Casimir bounds for spins 1 and 5/2 on a triangular prism with all its sides capped

Sites 1…6 have spin s = 5/2; sites 7, 8, 9 have spin s = 1. H = Σ J Sᵢ·Sⱼ over 21 bonds:
J = 3 on 1–7, 1–9, 2–7, 2–8, 3–8, 3–9, 4–7, 4–9, 5–7, 5–8, 6–8, 6–9
J = 1 on 1–2, 1–3, 1–4, 2–3, 2–5, 3–6, 4–5, 4–6, 5–6
Bound E₀, the lowest of its 1,259,712 energies, by splitting H into solvable pieces.

Bounds are rounded outwards (lower ones down, upper ones up). Gaps, the slack and its shares come from the printed numbers.

If H is a sum of pieces, E₀ is at least the sum of their lowest eigenvalues. S(A) sums the spins on the sites A, so S(A)² = Σ s(s+1) + 2Σ Sᵢ·Sⱼ. Two such spins of sizes a and b, coupled to c (written a ⊗ b → c), have S(A)·S(B) = [c(c+1) − a(a+1) − b(b+1)]/2. Images are under the 12 symmetries generated by (2 3)(5 6)(7 9), (1 2)(4 5)(8 9) and (1 4)(2 5)(3 6).

Minimizing each bond, E₀ ≥ −9×(5/2)×(5/2 + 1) − 12×3×1×(5/2 + 1) = −204.75. That would need S₁·S(2,3,4,7,9) = −3×8.75 − 2×3.5 = −33.25, below its minimum −26.25.

A star is a site with some of its neighbours. A linear program shares the couplings among stars:
  0.5 S₁·S(2,3,4,7,9) ≥ −0.5×(5/2)×(19/2 + 1) = −13.125 [6 images]
  2.5 S₇·S(1,2,4,5) ≥ −2.5×1×(10 + 1) = −27.5; likewise S₈·S(2,3,5,6) and S₉·S(1,3,4,6)
Pairs in several pieces get their full J: 2×0.5 = 1 on 1–2, 1–4; 2.5 + 0.5 = 3 on 1–7 (and pairs equivalent by symmetry). So E₀ ≥ −6×13.125 − 3×27.5 = −161.25. No weights do better: ⟨Sᵢ·Sⱼ⟩ = −6.25 on 1–2, 1–3, 2–3, 4–5, 4–6, 5–6; −8.25 on 1–4, 2–5, 3–6; −2.75 on 1–7, 1–9, 2–7, 2–8, 3–8, 3–9, 4–7, 4–9, 5–7, 5–8, 6–8, 6–9 obeys all such inequalities at this energy. But it makes S(1,2,3)² = 26.25 + 2×(−3×6.25) = −11.25, below its minimum 0.75.

Adding triangles:
  1.5 S₇·S(1,2,4,5) ≥ −1.5×1×(10 + 1) = −16.5; likewise S₈·S(2,3,5,6) and S₉·S(1,3,4,6)
  0.5 S(1,2,7)² ≥ 0; likewise S(1,3,9)², S(2,3,8)², S(4,5,7)², S(4,6,9)² and S(5,6,8)²
  0.25 S(1,4,7)² ≥ 0; likewise S(1,4,9)², S(2,5,7)², S(2,5,8)², S(3,6,8)² and S(3,6,9)²
Pairs in several pieces get their full J: 2×0.5 = 1 on 1–4; 1.5 + 1 + 0.5 = 3 on 1–7 (and pairs equivalent by symmetry). Subtract the squares' s(s+1) terms, 4.5×2 + 9×8.75 = 87.75. So E₀ ≥ −3×16.5 − 87.75 = −137.25. Bicliques such as S(1,5)·S(2,4,7) gain nothing.

S(A)², S(B)² and S(A)·S(B) commute, so mixed pieces are solvable too, bonded or not:
  (2/17) S(7,8)·S(1…6) + (1/51) S(1…6)² is least at 2 ⊗ 6 → 4: (2/17)×(−14) + (1/51)×42 = −14/17 [3 images]
  −(3/17) S(1,2,3)·S(4,5,6) + (4/51) S(1,2,3)² + (4/51) S(4,5,6)² is least at 15/2 ⊗ 15/2 → 15: −(3/17)×(225/4) + (4/51)×(255/4) + (4/51)×(255/4) = 5/68
  (131/51) S₇·S(1,2,4,5) + (9/34) S(1,2,4,5)² is least at 1 ⊗ 4 → 3: (131/51)×(−5) + (9/34)×20 = −385/51 [3 images]
  −(4/17) S₁·S(5,6,8) + (5/51) S(5,6,8)² is least at 5/2 ⊗ 3 → 11/2: −(4/17)×(15/2) + (5/51)×12 = −10/17 [6 images]
Pairs in several pieces get their full J: 9/17 + 10/51 + 8/51 + 3×2/51 = 1 on 1–2; 2×9/17 + 3×2/51 − 3/17 = 1 on 1–4; 9/17 + 3×2/51 − 3/17 − 2×4/17 = 0 on 1–5; 131/51 + 10/51 + 2×2/17 = 3 on 1–7; 2×2/17 − 4/17 = 0 on 1–8 (and pairs equivalent by symmetry). Subtract the squares' s(s+1) terms, (10/17)×2 + (88/17)×(35/4) = 790/17. So E₀ ≥ −3×14/17 + 5/68 − 3×385/51 − 6×10/17 − 790/17 = −5103/68.

Any state's mean energy bounds E₀ from above. A collinear state with 2, 3, 4, 5 down frustrates 1–7, 1–9, 2–3, 2–5, 4–5, 6–8, 6–9 and gives −8×7.5 − 6×6.25 + 3×6.25 + 4×7.5 = −48.75. In a coupled state Sᵢ acts as gᵢS(A) (projection theorem), with g = 1 at first. Joining A to B adds the energy K times the product S(A)·S(B), where K = Σ J gᵢgⱼ over the bonds between them:
  Align S(1,5) to 5: g = 1/2.
  Align S(2,4) to 5: g = 1/2.
  Align S(3,6) to 5: g = 1/2, inner bonds 1×6.25 = 6.25.
  Align S(8,9) to 2: g = 1/2.
  S(1,5) with S(2,4), 5 ⊗ 5 → 3: product (12 − 30 − 30)/2 = −24, K = 4×1×(1/2)×(1/2) = 1, energy −24; g scales by 1/2 and 1/2.
  S(1,2,4,5) with S₇, 3 ⊗ 1 → 2: product (6 − 12 − 2)/2 = −4, K = 4×3×(1/4) = 3, energy −12; g scales by (12 − 4)/6 = 4/3 and −1/3.
  S(1,2,4,5,7) with S(3,6), 2 ⊗ 5 → 6: product (42 − 6 − 30)/2 = 3, K = 4×1×(1/3)×(1/2) = 2/3, energy 2; g scales by (6 + 3)/42 = 3/14 and 11/14.
  S(1…7) with S(8,9), 6 ⊗ 2 → 4: product (20 − 42 − 6)/2 = −14, K = 4×3×(1/14)×(1/2) + 4×3×(11/28)×(1/2) = 39/14, energy −39.
So E₀ ≤ 6.25 − 24 − 12 + 2 − 39 = −66.75, with S = 4.

method | certified E₀ | relative gap to −71.793
21 bonds | ≥ −204.750 | 185%
+ 189 stars | ≥ −161.250 | 125%
+ 14 triangles | ≥ −137.250 | 91%
+ 30 bicliques | ≥ −137.250 | 91%
13 pieces as above | ≥ −75.045 | 4.5%
SDP, ⟨O†O⟩ ≥ 0 for O linear in the spins (6 moments, <0.1 s) | ≥ −95.701 | 33%
SDP, O quadratic (80 moments, 0.2 s) | ≥ −74.092 | 3.2%
collinear | ≤ −48.750 | 32%
coupled | ≤ −66.750 | 7.0%
matrix-product state (80 multiplets kept, S = 4, 3 s) | ≤ −71.793 | 0

Uncertified ⟨Sᵢ·Sⱼ⟩, averaged over images, in the matrix-product state (coupled state in brackets): −1.56 (−1.67) on 1–2, −3.88 (−1.92) on 1–4, −1.41 (−1.42) on 1–7. The last split's slack, −71.793 + 75.045 = 3.252, divides among its pieces by how far their means in that state (from unrounded correlations) exceed their minima:
piece | mean | minimum | share with images
(131/51) S₇·S(1,2,4,5) + (9/34) S(1,2,4,5)² | −7.215 | −385/51 | 31%
−(4/17) S₁·S(5,6,8) + (5/51) S(5,6,8)² | −0.424 | −10/17 | 30%
−(3/17) S(1,2,3)·S(4,5,6) + (4/51) S(1,2,3)² + (4/51) S(4,5,6)² | 0.92 | 5/68 | 26%
(2/17) S(7,8)·S(1…6) + (1/51) S(1…6)² | −0.686 | −14/17 | 13%